The Neumann gap of a polyomino of 18 squares

· · · · · A B
C · D E F G ·
H I J K L M N
O P Q R · · ·

With ∂ψ/∂n = 0 on the boundary of these 18 unit squares, the continuum −∇² has λ₁ = 0. Bound λ₂. Refine the bounds with high-order elements.

Bounds are rounded outwards (lower ones down, upper ones up). Widths come from the printed bounds.

Let m be the mean of ψ on a square. Over adjacent pairs, Σ(m − m′)² ≤ ∫|∇ψ|², and the variance within the squares is at most ∫|∇ψ|²/π². Adding the variances between and within them gives 1/λ₂ ≤ 1/a + 1/π², where a is the gap of the squares' graph Laplacian.

Dropping DJ, FL, GM, HO, IP and JQ leaves a tree. Join every pair of squares by its path. By Cauchy–Schwarz, 18/a is at most the largest total length of the paths through one link.

link | smaller side | sizes | each side's summed distances to it | total length
EK | ABDEFG | 6, 12 | 11, 26 | 6×12 + 12×11 + 6×26 = 360
EF | ABFG | 4, 14 | 6, 39 | 4×14 + 14×6 + 4×39 = 296
JK | CHIJ | 4, 14 | 6, 33 | 4×14 + 14×6 + 4×33 = 272
KR | OPQR | 4, 14 | 6, 33 | 4×14 + 14×6 + 4×33 = 272
FG | ABG | 3, 15 | 3, 53 | 3×15 + 15×3 + 3×53 = 249
IJ | CHI | 3, 15 | 3, 47 | 3×15 + 15×3 + 3×47 = 231
QR | OPQ | 3, 15 | 3, 47 | 3×15 + 15×3 + 3×47 = 231
KL | LMN | 3, 15 | 3, 37 | 3×15 + 15×3 + 3×37 = 201
AG | AB | 2, 16 | 1, 68 | 2×16 + 16×1 + 2×68 = 184
HI | CH | 2, 16 | 1, 62 | 2×16 + 16×1 + 2×62 = 172
PQ | OP | 2, 16 | 1, 62 | 2×16 + 16×1 + 2×62 = 172
LM | MN | 2, 16 | 1, 52 | 2×16 + 16×1 + 2×52 = 152
AB | B | 1, 17 | 0, 84 | 17 + 84 = 101
CH | C | 1, 17 | 0, 78 | 17 + 78 = 95
OP | O | 1, 17 | 0, 78 | 17 + 78 = 95
MN | N | 1, 17 | 0, 68 | 17 + 68 = 85
DE | D | 1, 17 | 0, 48 | 17 + 48 = 65

So a ≥ 1/20 and λ₂ ≥ 0.0497. The full Laplacian has the diagonal (2, 1, 1, 2, 3, 3, 3, 3, 3, 4, 4, 3, 3, 1, 2, 3, 3, 2). With 0.139 taken off it, the pivots are 1.86, 0.324, 0.861, 1.86, 2.32, 2.43, 1.02, 1.70, 2.27, 2.73, 2.72, 1.64, 0.467, −1.28, 1.10, 0.820, 0.593, 0.0031. Only N's is negative, so a > 0.139 and λ₂ ≥ 0.137. From above, try a bilinear ψ with these corner values:

  ·   ·   ·   ·   ·  20  21  22
−20 −21  −4  −1   6  15  19  22
−20 −18  −8  −2   5  12  16  18
−18 −16 −11  −5   1  11  16  18
−18 −16 −12  −6  −4   ·   ·   ·

Summed from A to R, ∫|∇ψ|² = (120 + 34 + 24 + 168 + 300 + 412 + 150 + 48 + 364 + 270 + 328 + 480 + 124 + 24 + 24 + 124 + 222 + 166)/6 = 1691/3, ∫ψ² = (12714 + 15892 + 14052 + 588 + 294 + 3454 + 8724 + 11688 + 6496 + 1656 + 166 + 2130 + 6868 + 10416 + 10416 + 6868 + 2712 + 520)/36 = 57827/18 and ∫ψ = 1/2. Without its mean, ψ gives λ₂ ≤ 0.176. On triangles of diameter h, Crouzeix–Raviart elements with Liu's correction, and conforming linear ones, give these lower and upper bounds:

h | edges | lower | upper | width/upper | time
1 | 121 | 0.149 | 0.176 | 15% | 20 ms
1/2 | 458 | 0.156 | 0.167 | 6.6% | 30 ms
1/4 | 1780 | 0.1594 | 0.1634 | 2.4% | 60 ms
1/8 | 7016 | 0.1605 | 0.1622 | 1.0% | 0.4 s (also bounding λ₃ to λ₆)

The finest mesh also proves λ₃ ≥ ρ = 0.489. For a normalized trial state u of energy Λ < ρ and a field σ with div σ = −Λu and σ·n = 0 on the walls, let η² = ∫|σ − ∇u|². Lehmann–Goerisch gives 1/λ₂ ≤ 1/Λ + ρη²/(Λ²(ρ − Λ)).

degree | triangles | η² | lower | upper Λ | width/upper | time
2 | 72 | 0.0029 | 0.1591 | 0.16341 | 2.6% | 20 ms
3 | 216, graded | 3.9×10⁻⁵ | 0.161313 | 0.161372 | 0.037% | 40 ms
4 | 360, graded | 1.1×10⁻⁶ | 0.1613424 | 0.1613441 | 0.0011% | 0.1 s